Model of an ion on its first red and second blue sidebands: lowest level of a sector

A doublet (σz = ±1, σ₊ = σ₋† = |↑⟩⟨↓|) couples to an untruncated oscillator a. In units of a's quantum,
H = a†a + 2.5σz + (aσ₊ + a†σ₋) + 0.6(a†²σ₊ + a²σ₋).
Enclose the lowest energy E among the states that H connects to |0,↓⟩ (no quanta).

Bounds are rounded outwards (lower ones down, upper ones up). Gaps, misses and percentage errors come from the printed numbers.

aσ₊ annihilates |0,↓⟩, and a†²σ₊ and a†σ₋ alternately generate |0,↓⟩, |2,↑⟩, |3,↓⟩, |5,↑⟩, |6,↓⟩, …. In this chain d(n) = ⟨n|H|n⟩ and β(n) = ⟨n−1|H|n⟩², counting sites from 0.
|3j,↓⟩: d(2j) = 3j − 2.5, β(2j) = 3j.
|3j+2,↑⟩: d(2j+1) = (3j+2) + 2.5 = 3j + 4.5, β(2j+1) = 0.36(3j+2)(3j+1).
Thus d = −2.5, 4.5, 0.5, 7.5, 3.5, 10.5, 6.5, 13.5, … and β = 0, 0.72, 3, 7.2, 6, 20.16, 9, 39.6, ….

For any weight q > 0, a link can lower the energy by at most qψ(n)² + (β/q)ψ(n−1)², by a completed square. So H ≥ diag R, with R(n) = d(n) − q(n) − β(n+1)/q(n+1) and q(0) = 0. The weights q(2j) = 0.2(3j) and q(2j+1) = 3j+2 give
R(2j) = 3j − 2.5 − 0.2(3j) − 0.36(3j+1) = 1.32j − 2.86,
R(2j+1) = 3j + 4.5 − (3j+2) − 5 = −2.5.
So R = −2.86, −2.5, −1.54, −2.5, −0.22, … and E ≥ R(0) = −2.86.

Now keep sites 0 to 5 exact. For the tail, q(2j) = 0.5(3j) and q(2j+1) = 0.9(3j+2) give
R(2j) = 3j − 2.5 − 0.5(3j) − 0.4(3j+1) = 0.3j − 2.9,
R(2j+1) = 3j + 4.5 − 0.9(3j+2) − 2 = 0.3j + 0.7.
Beyond site 5, R(n) ≥ R(6) = −2 ≥ x = −2.6239, so there the pivots of H − x, eliminated inwards by p(n) = d(n) − x − β(n+1)/p(n+1), are at least q(n). From q(6) = 4.5, rounding down:
p(5): 13.1239 − 9/4.5 → 11.1239
p(4): 6.1239 − 20.16/11.1239 → 4.3115
p(3): 10.1239 − 6/4.3115 → 8.7322
p(2): 3.1239 − 7.2/8.7322 → 2.2993
p(1): 7.1239 − 3/2.2993 → 5.8191
p(0): 0.1239 − 0.72/5.8191 → 0.0001
All are positive, so E ≥ −2.6239. The state ψ = (200, −29, 22, −7, 4, −1) has Σψ² = 41391 and Σdψ² = −100000 + 3784.5 + 242 + 367.5 + 56 + 10.5 = −95539.5, and the links subtract 2(5800√0.72 + 638√3 + 154√7.2 + 28√6 + 4√20.16) ≥ 13052.5, so ⟨H⟩ ≤ (−95539.5 − 13052.5)/41391 ≤ −2.6235.

The coupling lowers the level by S = d(0) − E ≈ 0.124. Each row is a separate certificate, whose pivots keep more digits than the worked ones.
last site kept | lower (pivots) | upper (chain cut there) | gap/S | time
1 | −2.641 | −2.601 | 0.32 | 4 ms
2 | −2.639 | −2.616 | 0.19 | 3 ms
4 | −2.62423 | −2.62330 | 0.0075 | 4 ms
6 | −2.623721 | −2.623682 | 3.1e-4 | 4 ms
8 | −2.6237027 | −2.6237012 | 1.2e-5 | 6 ms
10 | −2.623702075 | −2.623702024 | 4.1e-7 | 3 ms

The bound −2.86 misses by 191% of S, of which 10% is ⟨R⟩ − R(0) and 90% the dropped squares. Uncertified, ⟨a†a⟩ ≈ 0.0840 and ⟨σz⟩ ≈ −0.957.

Second-order perturbation theory about site 0 gives −2.5 − 0.72/7 ≈ −2.603, which is too high by 17% of S. Fourth order adds (0.72/7²)(0.72/7 − 3/3) ≈ −0.013, and the sum, −2.616, is too high by 6.2% of S.

With the couplings scaled by λ, new round weights, and the miss and S taken from each row's upper bound:
λ | bound from the least R | E | its miss/S
0.25 | −2.52250 | [−2.50649, −2.50648] | 247%
0.5 | −2.5900 | [−2.5267, −2.5266] | 238%
1.5 | −12.50 | [−6.08, −6.07] | 180%